A Delsarte–Yudin test of the harmonic frame {0, 1, 3, 7, 13} modulo 18 as a ground state of exp(−2r)/r on ℂP⁴

N = 18 pure states of a system with 5 levels act as classical particles. Unit vectors x and y have the distance r = √(1 − |⟨x,y⟩|²). The energy E sums exp(−2r)/r over all 153 pairs, and E₀ is its minimum. The candidate is the states with amplitudes ω^(ja)/√5, where ω = exp(2πi/18), a runs over 0, 1, 3, 7, 13, and j = 0, …, 17.

Bounds are rounded outwards (lower ones down, upper ones up). Unlike other decimals, differences from a bound (also as percentages) use its printed value.

Among the a, the differences 1, 2, …, 9 modulo 18 occur 1, 1, 1, 1, 1, 3, 1, 1, 0 times. So |Σ ω^(ja)|² = 3, 1, 9, 1, 3, 7, 3, 1, 9 for j = 1, …, 9, and dividing by 25 gives the squared overlaps.

Write exp(−2r)/r as f(t), with t = |⟨x,y⟩|². The zonal polynomials of ℂP⁴ are P₁ = (5t − 1)/4, P₂ = (21t² − 12t + 1)/10, P₃ = (84t³ − 84t² + 21t − 1)/20, … Decimals are calculated from unrounded values, and then rounded.
t | partners n | f | P₁ | P₂ | P₃
1/25 | 6 | 0.143822 | −1/5 | 173/3125 | −1129/78125
3/25 | 6 | 0.163286 | −1/10 | −43/3125 | 3559/156250
7/25 | 2 | 0.215929 | 1/10 | −223/3125 | 1081/156250
9/25 | 3 | 0.252371 | 1/5 | −187/3125 | −1591/78125
So E/N = ½ Σ n f = 1.51581. The candidate's structure factors S_k = 1 + Σ n P_k are S₁ = 0, S₂ = 2898/3125, S₃ = 78336/78125, so it's a 1-design. Any configuration's S_k are sums of squares, and for h = Σ c_k P_k,
2E/N = 18c₀ − h(1) + Σ n (f − h) + Σ_(k≥1) c_k S_k.
A bound needs h ≤ f and c₁, c₂, … ≥ 0.

Interpolating f at its own 1/25, 1/25, 3/25, 3/25, 7/25, 7/25, 9/25, 9/25 gives Newton coefficients 0.143822, 0.221695, 0.270173, 0.299695, 0.39127, 0.508483, 0.740419, 1.08466, and h = 0.203507 + 0.399483 P₁ + 0.460293 P₂ + 0.403297 P₃ + 0.271539 P₄ + 0.132855 P₅ + 0.0423241 P₆ + 0.00669267 P₇. It proves E₀/N ≥ 0.8715, and misses the candidate by (c₂S₂ + c₃S₃ + c₄S₄ + c₅S₅ + c₆S₆ + c₇S₇)/2 ≈ 0.644.

With S₁ = 0 the 17 partners have the mean t = 13/85, so Jensen's inequality suggests a tangent there. At t = 13/85, f = 0.172437 and f′ = 0.289144, so the tangent is h = 0.186044 + 0.231315 P₁. The slack f − h = (t − 13/85)² f⁽²⁾(ξ)/2 is nonnegative, like every derivative of f. Hence E₀/N ≥ (18c₀ − h(1))/2 ≈ (18 × 0.186044 − 0.417359)/2, and
1.4657 ≤ E₀/N ≤ 1.5159.

These bounds differ by 0.0502, which is 23% of the 0.218 saved over random positions. Of the slack, 24.2% comes from t = 1/25, 2.2% from t = 3/25, 13.5% from t = 7/25 and 60.1% from t = 9/25. The candidate is not a ground state: numerical descent reaches a verified E/N ≤ 1.4664, which is below the candidate's E/N by 0.0494, or 98% of the gap. So 1.4657 ≤ E₀/N ≤ 1.4664.